Raising a 2-RDM bound without knowing the answer: 7 electrons in 8 orbitals of ScSi at 2.70 Å

ScSi, with its nuclei 2.70 Å apart along z. We keep 7 electrons in 8 delocalized ROHF/def2-TZVP orbitals of the quartet, named by their main parts, and freeze the other 28. Filled in the mean field: 1 = s(Si) + σ(Sc–Si), 2 = s(Si) − σ(Sc–Si). Half filled: 3 = px(Si), 4 = py(Si), 5 = dz²(Sc). Empty: 6 = σ*(Sc–Si), 7 = dx²−y²(Sc), 8 = dyz(Sc).

H = Σ h_pq E_pq + ½ Σ (pq|rs)(E_pq E_rs − δ_qr E_ps), where E_pq = a_p†a_q + b_p†b_q, and a and b annihilate up and down electrons. Our bounds are for this finite model, defined by these rounded integrals, with h_pq = h_qp, (pq|rs) = (qp|rs) = (rs|pq) and all others zero. Repulsion integrals under 5 were replaced by their mean field. All energies are in millihartree.
h11 = −2191, h22 = −1600, h33 = −1788, h44 = −1788, h55 = −1711, h66 = −1613, h77 = −1641, h88 = −1670, h12 = −2, h15 = −66, h16 = 176, h25 = 132, h26 = −216, h48 = −12, h56 = 23
(11|11) = 390, (11|22) = 246, (11|33) = 336, (11|44) = 336, (11|55) = 223, (11|66) = 297, (11|77) = 201, (11|88) = 218, (22|22) = 227, (22|33) = 224, (22|44) = 224, (22|55) = 262, (22|66) = 234, (22|77) = 259, (22|88) = 261, (33|33) = 323, (33|44) = 289, (33|55) = 212, (33|66) = 257, (33|77) = 199, (33|88) = 208, (44|44) = 323, (44|55) = 212, (44|66) = 257, (44|77) = 199, (44|88) = 214, (55|55) = 510, (55|66) = 267, (55|77) = 486, (55|88) = 493, (66|66) = 273, (66|77) = 250, (66|88) = 263, (77|77) = 550, (77|88) = 499, (88|88) = 530
(12|12) = 42, (13|13) = 67, (14|14) = 67, (15|15) = 11, (16|16) = 51, (18|18) = 5, (23|23) = 13, (24|24) = 13, (25|25) = 15, (26|26) = 58, (27|27) = 8, (28|28) = 9, (34|34) = 17, (36|36) = 12, (46|46) = 12, (48|48) = 19, (56|56) = 39, (57|57) = 24, (58|58) = 13, (68|68) = 6, (78|78) = 20
(11|12) = 24, (11|15) = 6, (11|16) = −43, (11|25) = −37, (11|26) = 81, (11|48) = −26, (11|56) = −24, (22|12) = −5, (22|15) = 9, (22|16) = −10, (22|25) = −11, (22|26) = 12, (22|48) = 8, (22|56) = 10, (33|12) = 15, (33|16) = −35, (33|25) = −26, (33|26) = 58, (33|48) = −17, (33|56) = −15, (44|12) = 15, (44|16) = −35, (44|25) = −26, (44|26) = 58, (44|48) = −22, (44|56) = −15, (55|12) = −47, (55|15) = 37, (55|16) = −20, (55|25) = −10, (55|26) = −38, (55|48) = 52, (55|56) = 95, (66|12) = 6, (66|15) = 11, (66|16) = −24, (66|25) = −25, (66|26) = 37, (66|56) = 6, (77|12) = −47, (77|15) = 30, (77|16) = −15, (77|26) = −48, (77|48) = 55, (77|56) = 88, (88|12) = −44, (88|15) = 33, (88|16) = −17, (88|25) = −8, (88|26) = −41, (88|48) = 57, (88|56) = 92, (88|57) = 11
(12|15) = −18, (12|16) = 30, (12|25) = −6, (12|26) = 29, (12|48) = −19, (12|56) = −15, (13|35) = −5, (13|36) = −11, (14|18) = −12, (14|28) = −10, (14|45) = −5, (14|46) = −11, (15|16) = −16, (15|26) = −7, (15|48) = 8, (15|56) = 9, (18|24) = −5, (23|36) = 6, (24|46) = 6, (25|26) = −18, (26|48) = −21, (26|56) = −28, (27|57) = 6, (28|78) = 5, (48|56) = 19

We want a good lower bound on the energy E of the lowest quartet, and will compare with a trial state only at the end. The variational 2-RDM (two-electron reduced density matrix) lower bound, or bootstrap, is a semidefinite program. Its unknowns are the one- and two-body moments (expectation values), and it minimizes ⟨H⟩ under conditions that the true state meets. The moments that it finds, the minimizer, need not be those of any state. They can be taken real, and averaged over spin rotations and the changes of orbitals' signs that leave H unchanged. For an open shell, averaging over rotations makes the program smaller but the bound weaker. We start with the sum rules ⟨N⟩ = 7, ⟨E_pq N⟩ = 7⟨E_pq⟩ and ⟨S²⟩ = 15/4, and with ⟨O†O⟩ ≥ 0 for every O that removes two electrons (the P condition), adds two (Q) or moves one (G). At each step we try further conditions, going on to larger ones, up to a limit, if none gains much. We shortlist them by their results, and from that list keep the cheapest that gains at least half as much as the best.

For orbital 1, say, n1 = E11, m1 = 2 − n1, q1 = n1 − 1, S1 is its spin, and z1, s1 and d1 project on zero, single and double occupation. Numbers are computed in floating point unless they are called proved. Proved bounds are rounded outwards. Unproved energies and gains can be off by 1 in their last digit, as we round them so that they add up. Working uses the printed numbers, an expectation value given without working uses the unrounded moments, and a 0 may be a small number rounded.

Step 1. P, Q and G give −7680.015. We show a few of the moments, rounded, in units of 10⁻⁴.
moment | meaning | minimizer
m2 | holes in orbital 2 | 2885
n8 | electrons in dyz(Sc) | 2268
n6 | electrons in σ*(Sc–Si) | 2173
m2n6 | holes in orbital 2 times electrons in σ*(Sc–Si) | 3311
m2n8 | holes in orbital 2 times electrons in dyz(Sc) | 1616
n6n8 | electrons in σ*(Sc–Si) times electrons in dyz(Sc) | 1540
S3·S4 | spin correlation of px(Si) and py(Si) | 2306
S3·S5 | spin correlation of px(Si) and dz²(Sc) | 2026
S4·S8 | spin correlation of py(Si) and dyz(Sc) | −1005
E62² | a pair from orbital 2 to σ*(Sc–Si) | −3872
E84E65 | electrons from py(Si) to dyz(Sc) and from dz²(Sc) to σ*(Sc–Si) | −3039
E84 | an electron from py(Si) to dyz(Sc) | 2603

Erdahl's T1 condition is ⟨O†O + OO†⟩ ≥ 0 for any sum O of products of three annihilators. The three-body terms cancel. T2 is like T1, but for products of a creator followed by two annihilators. The negative eigenvalues of the whole T1 matrix, over spin orbitals, add up to −10081 in those units, with most weight on products of the orbitals 236 (9%), 345 (8%), 246 (8%) and 248 (6%). Those of T2 add up to −39516, led by 6†26 (3%), 2†23 (3%), 2†24 (3%) and 4†26 (3%).

To find the numbered tests, we scan thousands of simple inequalities at the minimizer, and pick a few that it breaks, favouring short ones with a large estimated gain.

(1) The spin of px(Si) can couple to σ*(Sc–Si) only while that holds one electron, and S3·S6 is −¾ in a singlet and ¼ in a triplet. So S3·S6 ≤ ¼ s6.
⟨¼ s6 − S3·S6⟩ = ¼(1002) − 459 = −208.5, which is impossible.

(2) This tests the amplitude for moving an electron from orbital 2 to σ*(Sc–Si) with the T2 operators u = E32a6, v = E36a2 and w = E36a6, writing (u,v) for ⟨u†v + vu†⟩.
(u,u) = ⟨½ m2 + ½ n6 + ½ m2q3 − ½ m2n6 − ½ q3n6 − 2 S2·S3⟩ = −176, which is already impossible
(v,v) = ⟨½ m2 + ½ n6 + ½ m2q3 − ½ m2n6 − ½ q3n6 − 2 S3·S6⟩ = −4, which is already impossible
(w,w) = ⟨½ + ½ q3 − ½ n6 + d6 − ½ q3n6⟩ = 4504
(u,v) = ⟨−¼ m2 − ¼ n6 − ¼ m2q3 + ¼ m2n6 + ¼ q3n6 + S2·S3 − S2·S6 + S3·S6⟩ = 602
(u,w) = ⟨½ E62n6 + ½ E32E63⟩ = −1041
(v,w) = ⟨−½ E62 + ½ E62n6 − ½ E62q3 − ½ E32E63⟩ = 162
For O = 3u − 2v + w, (O,O) = 9(−176) + 4(−4) + 4504 − 12(602) + 6(−1041) − 4(162) = −11214, which is impossible.

T2′ extends T2 by letting each of its two squares add its own single annihilators, on any of the same orbitals, to O. Braces limit O to some orbitals. Three sets in braces give the orbitals for each of O's three factors. We can ask that a few orbitals have a positive reduced density matrix, with only the electron numbers and spins that the other orbitals can complete. Its higher moments are new unknowns, shared with any other condition on those orbitals. Three-positivity is ⟨O†O⟩ ≥ 0 for every O with terms of degree one and three, with the three-body moments as new unknowns.
A condition's cost is its number of Lagrange multipliers: one for an equation or inequality, and r(r + 1)/2 for each spin block with r rows, which makes 6304 for P, Q and G. Its least eigenvalue is that of its matrix at the current minimizer, in the moments' units, with a row for each distinct product of operators. Its gain is the rise in the bound when we add it and solve again. A density matrix has a row for each allowed state. Higher moments are chosen to make the least eigenvalue as large as possible, even where kept conditions share them.
To search for good orbitals for a type of condition, we estimate the gains of many choices, solve with up to three of the most promising, and list the best. Other candidates may just take the orbitals of a numbered test. In all we solve with 13 conditions, and list 8.
condition | cost | least eigenvalue | gain
density matrix of {3,6} | 15 | −104 | 0.306
(1) for every choice of orbitals | 56 | – | 0.711
T1 on {2,3,4,6} | 220 | −370 | 1.299
(2) for every choice of orbitals | 336 | – | 0.521
T2′ on {2,6}†{3}{1,2,5,6} | 387 | −613 | 1.078
T2 on {2,3,6} | 423 | −556 | 0.863
density matrix of {2,3,5,6} | 878 | −16 | 4.912
three-positivity on {2,5,6} | 1094 | −348 | 2.594
We keep the density matrix of {2,3,5,6}, and the bound rises to −7675.103.

Step 2. From here on we mostly pick moments that have changed a lot, or that a test below depends on.
moment | meaning | last minimizer | minimizer
q5 | excess electrons in dz²(Sc) | −1399 | −2409
z1 | orbital 1 empty | 156 | 167
S2·S3 | spin correlation of orbital 2 and px(Si) | 545 | 197
S3·S7 | spin correlation of px(Si) and dx²−y²(Sc) | 174 | 332
E84 | an electron from py(Si) to dyz(Sc) | 2603 | 2797

The negative eigenvalues of T1 add up to −6009, led by 348 (9%), 246 (7%), 168 (7%) and 148 (6%). Those of T2 add up to −21176, led by 4†26 (3%), 3†48 (3%), 2†24 (3%) and 4†34 (2%).

(3) While dx²−y²(Sc) holds one electron, the other orbitals have spin 1 or 2, to make 3/2 in all. Then S7·S = ½(S² + S7² − (S − S7)²) is 5/4 or −¾. So S7·S ≤ (5/4) s7.
⟨S7·S⟩ = ⟨¾ s7 + S1·S7 + S2·S7 + S3·S7 + S4·S7 + S5·S7 + S6·S7 + S7·S8⟩ = ¾(1269) + 0 + 238 + 332 + 295 + 143 + 60 + 11 ≈ 2031
⟨(5/4) s7 − S7·S⟩ = (5/4)(1269) − 2031 ≈ −445, which is impossible.

(4) W = S1·S4 − S1·S8 vanishes unless orbital 1 has an unpaired electron. If only orbital 4 has one too, W ≥ −¾, and if only 8 has, W ≥ −¼. If both have, W is 0 in the quartet and ±½√3 in the doublets. So, rounding down, W ≥ −⅞ s1.
⟨⅞ s1 + S1·S4 − S1·S8⟩ = ⅞(9) + (−35) − 22 ≈ −49, which is impossible.

Doublet or quartet limits O to that spin.
We solve with 24 conditions, and list 12. From a long list like this one we also drop some at random, but never the best of all.
condition | cost | least eigenvalue | gain
(4) alone | 1 | – | 0.091
(3) alone | 1 | – | 0.210
(3) for every choice of orbitals | 8 | – | 0.344
density matrix of {1,4,8} | 104 | −5.5 | 0.350
T1 on {1,3,4,8} | 220 | −286 | 0.913
density matrix of {4,5,6,8} | 878 | −7.1 | 1.643
T2′ on {1,2,3,5,6}†{4,8}{3,4,8} | 1605 | −290 | 1.331
density matrices of {1,3,4,8} and {4,5,6,8} | 1756 | −10 | 3.143
T1 on {1,2,3,4,6,8} | 2695 | −305 | 1.804
T2 on {1,2,3}†{1,4,8}{1,2,3,4,6,8} | 3987 | −314 | 1.332
T1 on {1,2,3,4,5,6,8} | 6958 | −320 | 3.553
quartet T2 on {1,2,3,4,5,6}†{1,3,4,5,6,8}{2,3,4,5,6,8} | 8001 | −93 | 0.939
We keep the density matrices of {1,3,4,8} and {4,5,6,8}, and the bound rises to −7671.960.

Step 3.
moment | meaning | last minimizer | minimizer
S1·S3 | spin correlation of orbital 1 and px(Si) | −8 | −5
S3·S8 | spin correlation of px(Si) and dyz(Sc) | 279 | −51
S4·S7 | spin correlation of py(Si) and dx²−y²(Sc) | 295 | 364
S4·S8 | spin correlation of py(Si) and dyz(Sc) | −1118 | −597
E84E56 | electrons from py(Si) to dyz(Sc) and from σ*(Sc–Si) to dz²(Sc) | 196 | 31

The negative eigenvalues of T1 add up to −2569, led by 246 (14%), 168 (12%), 166 (7%) and 146 (6%). Those of T2 add up to −10175, led by 2†24 (5%), 1†16 (4%), 2†16 (4%) and 4†26 (4%).

(5) Let T = S1 + S7, the spin of orbital 1 and dx²−y²(Sc), and R = S − T. They must couple to spin 3/2, so T·S = ½(S² + T² − R²) is 0 if T² = 0, and otherwise has these ranges: T² = ¾, −¾ to 5/4; T² = 2, −3/2 to 5/2. So 5 T² − 3 T·S ≥ 0.
⟨T²⟩ = ⟨¾ s1 + ¾ s7 + 2 S1·S7⟩ = ¾(13) + ¾(1435) + 2(0) = 1086
⟨T·R⟩ = ⟨S1·S2 + S1·S3 + S1·S4 + S1·S5 + S1·S6 + S1·S8 + S2·S7 + S3·S7 + S4·S7 + S5·S7 + S6·S7 + S7·S8⟩ = −13 + (−5) + (−8) + (−23) + (−5) + 3 + 266 + 373 + 364 + 150 + 105 + 10 = 1217
With T·S = T² + T·R, ⟨5 T² − 3 T·S⟩ = ⟨2 T² − 3 T·R⟩ = 2(1086) − 3(1217) = −1479, which is impossible.

(6) This tests the amplitude for moving an electron from orbital 1 to σ*(Sc–Si) with the T2′ operators u = a1E13, v = m1a3, w = E16a3 and x = E63a1.
(u,u) = ⟨m1 − z1 − 2 S1·S3⟩ = 184
(v,v) = ⟨m1 + 2 z1⟩ = 657
(w,w) = ⟨1 − ½ m1 − q3 − ½ n6 + ½ m1q3 + ½ m1n6 + ½ q3n6 − 2 S1·S6⟩ = 9257
(x,x) = ⟨1 − ½ m1 + q3 − ½ n6 − ½ m1q3 + ½ m1n6 − ½ q3n6 − 2 S3·S6⟩ = 8723
(u,v) = ⟨½ m1 + z1⟩ = 329
(u,w) = ⟨½ E61 + ½ E61m1 + ½ E31E63⟩ = 607
(u,x) = ⟨½ E61m1 + E31E63⟩ = 1183
(v,w) = ⟨½ E61 + E61m1 − ½ E61q3⟩ = 19
(v,x) = ⟨−½ E61m1 + ½ E31E63⟩ = 595
(w,x) = ⟨−½ E61²⟩ = 790
For O = 15u − 7v − w − x, (O,O) = 225(184) + 49(657) + 9257 + 8723 − 210(329) − 30(607) − 30(1183) + 14(19) + 14(595) + 2(790) = −21041, which is impossible.

We solve with 14 conditions, and list 11.
condition | cost | least eigenvalue | gain
(5) alone | 1 | – | 0.200
(6) with any coefficients | 10 | −91 | 0.486
(5) for every choice of orbitals | 28 | – | 0.244
density matrices of all pairs | 420 | −14 | 0.068
density matrix of {1,3,6,8} | 878 | −2.0 | 0.812
T2 on {1,3,6,8} | 2380 | −94 | 0.685
T1 on {1,2,3,4,5,6,8} | 6958 | −199 | 1.809
T1 on {1,2,4,5,6,7,8} | 6958 | −201 | 1.939
all of T1 | 15792 | −201 | 2.028
quartet T2 | 25200 | −95 | 1.022
T2′ on {1,2,4,5,6,8} | 30201 | −394 | 5.879
We keep T2′ on {1,2,4,5,6,8}, and the bound rises to −7666.081.

Step 4. The unit is now 10⁻³.
moment | meaning | last minimizer | minimizer
n7 | electrons in dx²−y²(Sc) | 151 | 102
q5 | excess electrons in dz²(Sc) | −201 | −143
s5 | dz²(Sc) singly occupied | 774 | 824
E21² | a pair from orbital 1 to orbital 2 | 39 | 23
E62E65 | electrons from orbital 2 to σ*(Sc–Si) and from dz²(Sc) to σ*(Sc–Si) | 68 | 83

The negative eigenvalues of T1 add up to −34, led by 246 (16%), 227 (15%), 226 (9%) and 166 (7%). Those of T2 add up to −167, led by 4†26 (5%), 1†13 (5%), 8†27 (4%) and 8†44 (3%).

condition | cost | least eigenvalue | gain
density matrices of all pairs | 420 | 0 | 0.000
all of T1 | 15792 | −7.2 | 0.065
three-positivity on {1,2,3,5,6} | 21330 | −4.1 | 0.863
T2 on {1,2,3,4,5,6} | 27531 | −4.9 | 0.371
The last addition has cut the gain of all of T1 from 2.028 to 0.065. We keep three-positivity on {1,2,3,5,6}, and the bound rises to −7665.218.

We stop here, as the conditions' gains have become small next to their total so far.

How much is still missing? The bound has risen by 14.797, while the sum of T2's negative eigenvalues, in units of 10⁻³, has gone from −3952 to −125. But that sum can't see what T2 itself misses, so a small one doesn't mean a small gap. To know, we need an upper bound.
A configuration lists the number of electrons in each orbital. The upper bound comes from a trial state, here the lowest quartet eigenvector, at −7660.024. Its main configurations, with their weights rounded down, are 22111000 84.5%, 22100101 4.1%, 20111200 2.6%, 22101001 2.5%, 21111100 1.8%, 21101101 1.0%. So the gap was 19.991 and is now 5.194, with 74% of it closed.

These four additions cost 54165. Leaving out each addition in turn would lose 0.307, 1.288, 3.596 and 0.863. For comparison, P, Q and G would leave 13.258 with all of T1 at a cost of 15792, or 3.554 with all of T2′ at a cost of 164856.

For the member of the multiplet with Sz = S, which S₊ annihilates, instead of the average over rotations, P, Q and G alone would cost 18200 and leave an energy gap of 5.023.

For the conditions that we kept, the Lagrange multipliers write H as a constant plus terms with nonnegative expectation values (a sum-of-squares certificate, too long to print). Rounding them and the trial state, checking in exact arithmetic and rounding the result outwards proves −7665.219 ≤ E ≤ −7660.023.
Evaluating the certificate in the trial state shows where the remaining gap is, rounded so as to add up: 0.351 in P, 0.151 in Q, 2.271 in G, 0.229 in the density matrix of {2,3,5,6}, 0.262 in the density matrices of {1,3,4,8} and {4,5,6,8}, 1.320 in T2′ on {1,2,4,5,6,8} and 0.610 in three-positivity on {1,2,3,5,6}.